How small can Gd¹⁷⁺ be?

Gd¹⁷⁺ (silver-like gadolinium) has 47 electrons and a fixed nucleus, with H = Σᵢ(−½∇ᵢ² − 64/rᵢ) + W (continuum, nonrelativistic, atomic units), where W sums 1/rᵢⱼ over 1081 pairs. What do bounds on energies prove about ⟨Σrᵢ⟩, ⟨Σrᵢ²⟩ and ⟨Σ1/rᵢ²⟩ in an exact ground state, of energy E?

Bounds are rounded outwards (lower ones down, upper ones up), as are the two percentages that pin ⟨Σ1/rᵢ²⟩. The gap and percentages come from the printed numbers.

The Hartree–Fock determinant [Kr] 4d¹⁰ 4f ²F° gives E ≤ −10726. So for an observable A and any number t, a lower bound L on H + tA gives, in the ground state, t⟨A⟩ ≥ L − E ≥ L + 10726. Smearing the 47 electrons to Gaussians of width s lowers their repulsion, and their difference from a screening charge (charges q shaped like exp(−r²/a²)) has a positive Coulomb energy. Dropping that square gives Onsager's inequality W ≥ Σᵢu(rᵢ) − D, with u(r) = maxₛ[Σq erf(r/√(a² + s²))/r − 1/(√(2π)s)] and D = ΣΣqq′/√(π(a² + a′²)). That leaves independent electrons, whose lowest levels we add up. At t = 0, (q, a) = (1.7, 0.023), (5.7, 0.066), (16.4, 0.17), (23.2, 0.49) gives D ≤ 3454.44 (the unrounded sum of self-energies near 50.1, 196, 631, 438 and cross terms near 156, 183, 90.7, 578, 302, 828). At a few radii, with one term for each Gaussian and the smeared electron's self-energy last, adding the terms as rounded:

r | best s | u(r) | screened charge 64 − ru
0.01 | 0.016 | 66 + 94 + 108 + 53 − 25 = 296 | 61.0
0.02 | 0.018 | 57 + 91 + 108 + 53 − 22 = 287 | 58.3
0.05 | 0.027 | 32.4 + 77.4 + 104.6 + 53.2 − 14.8 = 252.8 | 51.4
0.1 | 0.042 | 16.9 + 53.0 + 95.2 + 52.5 − 9.5 = 208.1 | 43.2
0.2 | 0.069 | 8.5 + 28.4 + 71.9 + 50.2 − 5.8 = 153.2 | 33.4
0.5 | 0.16 | 3.40 + 11.40 + 32.72 + 38.51 − 2.49 = 83.54 | 22.2
1 | 0.36 | 1.70 + 5.70 + 16.39 + 22.74 − 1.11 = 45.42 | 18.6

Lower bounds on the filled levels of −½∇² − 64/r + u are 1s² −1765.74, 2s² −297.58, 2p⁶ −285.19, 3s² −78.92, 3p⁶ −73.17, 3d¹⁰ −62.14, 4s² −27.34, 4p⁶ −24.98, 4d¹⁰ −20.65, 4f −15.22, so E ≥ −7482.32 − 3454.44 ≥ −10937. That gap, 211 or 2.0% of the upper bound's size, gets divided by t, so t can't be small, while a large t distorts the atom.

The virial theorem puts the kinetic energy at T ≤ 10937. Hardy's inequality gives ⟨Σ1/rᵢ²⟩ ≤ 8T ≤ 87496. Filling oscillator shells, 2 × 1.5 + 6 × 2.5 + 12 × 3.5 + 20 × 4.5 + 7 × 5.5 = 188.5, gives ⟨Σrᵢ²⟩ ≥ 188.5²/2T ≥ 1.62. Filling hydrogenic ones gives ⟨Σ1/rᵢ⟩ ≤ 2√((2/2 + 8/8 + 18/18 + 19/32)T) ≤ 397, so ⟨Σrᵢ⟩ ≥ 47²/397 ≥ 5.5. Adding tA to the one-electron potential, and refitting the screening, gives, around the best t:

A | t | L | ⟨A⟩
Σ1/rᵢ² | −0.015 | −11278 | ≤ 36800
Σ1/rᵢ² | −0.03 | −11673 | ≤ 31567
Σ1/rᵢ² | −0.07 | −13169 | ≤ 34900
Σ1/rᵢ² | 0.03 | −10370 | ≥ 11866
Σ1/rᵢ² | 0.07 | −9775 | ≥ 13585
Σ1/rᵢ² | 0.15 | −8903 | ≥ 12153
Σrᵢ | 70 | −9951 | ≥ 11.0
Σrᵢ | 150 | −8957 | ≥ 11.7
Σrᵢ | 300 | −7326 | ≥ 11.3
Σrᵢ² | 100 | −10348 | ≥ 3.78
Σrᵢ² | 200 | −9904 | ≥ 4.11
Σrᵢ² | 500 | −8942 | ≥ 3.56

With the term 200r², (q, a) = (1.5, 0.022), (5.1, 0.059), (13.7, 0.16), (26.6, 0.31) gives D ≤ 4146.89 and, per electron, the lower bounds 1s² −1741.75, 2s² −273.53, 2p⁶ −261.34, 3s² −48.65, 3p⁶ −43.49, 3d¹⁰ −34.06, 4s² 25.81, 4p⁶ 27.46, 4f¹¹ 29.48, so H + tA ≥ −5756.78 − 4146.89 ≥ −9904. Hence ⟨Σrᵢ²⟩ ≥ (−9904 + 10726)/200 ≥ 4.11. Compared with t = 0, this filling has 10 more in 4f, with 10 fewer in 4d.

With the term 150r, (q, a) = (1.6, 0.022), (5.2, 0.062), (13.5, 0.14), (26.6, 0.33) gives D ≤ 4167.56 and, per electron, the lower bounds 1s² −1731.30, 2s² −257.68, 2p⁶ −246.36, 3s² −26.51, 3p⁶ −21.86, 3d¹⁰ −13.55, 4s² 49.05, 4p⁶ 50.73, 4d¹⁰ 53.08, 4f 53.84, so H + tA ≥ −4788.68 − 4167.56 ≥ −8957. Hence ⟨Σrᵢ⟩ ≥ (−8957 + 10726)/150 ≥ 11.7.

The term −0.03/r² lowers the effective l of s states to √(¼ − 0.06) − ½ = −0.064. Then (q, a) = (1.7, 0.021), (5.8, 0.063), (16.4, 0.17), (23, 0.48) gives D ≤ 3520.58 and, per electron, the lower bounds 1s² −2044.93, 2s² −324.98, 2p⁶ −291.22, 3s² −84.34, 3p⁶ −74.05, 3d¹⁰ −62.18, 4s² −28.74, 4p⁶ −25.19, 4d¹⁰ −20.65, 4f −15.14, so H + tA ≥ −8152.18 − 3520.58 ≥ −11673. Hence ⟨Σ1/rᵢ²⟩ ≤ (−11673 + 10726)/(−0.03) ≤ 31567.

For comparison, per electron in the determinant's (not canonical) orbitals:

subshell | ⟨1/r²⟩ | ⟨r⟩ | ⟨r²⟩
1s | 8077 | 0.0237 | 0.000751
2s | 883 | 0.101 | 0.0119
2p | 295 | 0.0855 | 0.00887
3s | 191 | 0.259 | 0.0767
3p | 63.5 | 0.249 | 0.0718
3d | 36.2 | 0.221 | 0.0574
4s | 48.8 | 0.567 | 0.361
4p | 16.0 | 0.576 | 0.375
4d | 8.57 | 0.592 | 0.400
4f | 4.62 | 0.606 | 0.426
sum over all 47 | 21099 | 16.1 | 8.63

So ⟨Σ1/rᵢ²⟩, of which 1s supplies 77%, is pinned between 64% and 150% of the determinant's value. The bound on ⟨Σrᵢ⟩ reaches 73% (from T alone, 34%), and that on ⟨Σrᵢ²⟩, of which 4d supplies 46%, reaches 48% (from T alone, 19%). Neither gets an upper bound, since for t < 0 the energy is unbounded below.